Lower bounds from smaller clusters, for charges (−1, −1, +3, −1) of masses (3, 1.5, 1, 1)

Four point charges move in continuous three-dimensional space, with H = Σ pᵢ²/2mᵢ + Σᵢ<ⱼ qᵢqⱼ/rᵢⱼ and ħ = 1. Particles 1 to 4 have charges −1, −1, +3, −1 and masses 3, 1.5, 1, 1. E is the bottom of the spectrum, at zero total momentum. Labels such as 13 name groups of particles. Bound E by splitting H.

Bounds are rounded outwards (lower ones down, upper ones up), with each ν in the sums over pairs rounded down. Gaps, and percentages of them, come from the printed numbers.

If H is split into pieces, E is at least the sum of their ground energies. An attraction −g/r with kinetic energy νk²/2, where the momentum k is conjugate to the separation, has the ground energy −g²/(2ν). An isolated pair has ν = 1/mᵢ + 1/mⱼ:
attracting pairs | g | ν | energy alone
13 | 3 | 4/3 | −3.375
23 | 3 | 5/3 | −2.7
34 | 3 | 2 | −2.25

Drop the repulsions (12, 14, 24) and divide each particle's kinetic energy equally among its attractions. Rounded down, the pairs get ν₁₃ = 2/3; ν₂₃ = 1; ν₃₄ = 4/3, so E ≥ −½[9/(2/3) + 9/1 + 9/(4/3)] = −14.625. Better, particle 3 gives 0.67 to 13 and 0.33 to 23. Then ν₁₃ = 1.003; ν₂₃ = 0.9966; ν₃₄ = 1, and E ≥ −½[9/1.003 + 9/0.9966 + 9/1] ≥ −13.502.

At zero total momentum p₁ can be eliminated, and any combination Σcₙpₙ with cⱼ − cᵢ = 1 (and c₁ = 0) is conjugate to the separation of i and j. A semidefinite program picks
k₁₃ = 0.551p₂ + p₃ + 0.543p₄, ν₁₃ = 1.127
k₂₃ = −0.694p₂ + 0.306p₃ − 0.001p₄, ν₂₃ = 1.364
k₃₄ = −0.004p₂ − 0.218p₃ + 0.782p₄, ν₃₄ = 1.634
To three decimals, Σνk² is 0.999p₂² + 1.332p₃² + 1.332p₄² + 0.665p₂·p₃ + 0.666p₂·p₄ + 0.666p₃·p₄, and twice the kinetic energy is p₂² + 1.333p₃² + 1.333p₄² + 0.667p₂·p₃ + 0.667p₂·p₄ + 0.667p₃·p₄. Unrounded, the latter minus the former is positive semidefinite. So E ≥ −½[9/1.127 + 9/1.364 + 9/1.634] ≥ −10.046.

A triple can also keep part of a repulsion. Each takes a positive part of the kinetic form, which fixes its three ν (rounded here, with their shares of the isolated values; the rest of each is spent in triples that lack that pair). Its energy is at least inf (hφ)/φ for its Hamiltonian h and any φ > 0 (Barta). Here log φ is a polynomial of 255 terms in compactified distances, and Bernstein expansions verify the infimum. With optimized shares:
123: potential −1.65/r₁₃ − 1.8/r₂₃ + 1/r₁₂, with ν₁₃ = 0.7117 (53%), ν₂₃ = 0.9601 (58%), ν₁₂ = 0.3876 (39%). Its pair 13 alone would have −1.913, and the triple is above −2.6499.
134: potential −1.35/r₁₃ − 1.56/r₃₄ + 1/r₁₄, with ν₁₃ = 0.5829 (44%), ν₃₄ = 0.9606 (48%), ν₁₄ = 0.4523 (34%). Its pair 13 alone would have −1.563, and the triple is above −1.9280.
234: potential −1.2/r₂₃ − 1.44/r₃₄ + 1/r₂₄, with ν₂₃ = 0.6289 (38%), ν₃₄ = 0.9133 (46%), ν₂₄ = 0.5968 (36%). Its pair 23 alone would have −1.145, and the triple is above −1.4231.
So E ≥ −2.6499 − 1.9280 − 1.4231 ≥ −6.001.

From above, 200 correlated Gaussians give E ≤ −5.843, in ball arithmetic. Relative to that energy:
pieces | E ≥ | gap | seconds
pairs, equal shares | −14.625 | 150% | –
pairs, tuned shares | −13.502 | 131% | –
pairs, mixed momenta | −10.046 | 72% | 0.03
triples | −6.001 | 2.7% | 62
Thus −6.001 ≤ E ≤ −5.843, from the row for triples. Triples close 96% of the gap that pairs leave.

The rest is uncertified. The triples' own trial energies add up to −5.984, so up to about 11% of their gap comes from bounding them, and the rest from the splitting. With the repulsions dropped, the best triples would give about −9.85. In the Gaussian state the repulsion is 1.25 (12), 0.933 (14) and 0.800 (24), or 71% of the pairs' gap of 4.203. Each triple's mean in that state exceeds its bound. The last column is the loss, relative to |E|, of the best splitting without that triple and its copies.
triple | mean | excess, over all copies | loss without it
123 | −2.5996 | 0.0503 | 26%
134 | −1.8739 | 0.0541 | 20%
234 | −1.3698 | 0.0533 | 16%

The relaxations' optimal ⟨1/r⟩, beside the Gaussian state's:
pairs | coupling | pairs' optimum | triples' optimum | Gaussians
12 | +1 | dropped | 1.2 | 1.25
13 | −3 | 2.66 | 2.2 | 2.19
14 | +1 | dropped | 0.91 | 0.933
23 | −3 | 2.20 | 1.6 | 1.59
24 | +1 | dropped | 0.76 | 0.800
34 | −3 | 1.84 | 1.2 | 1.11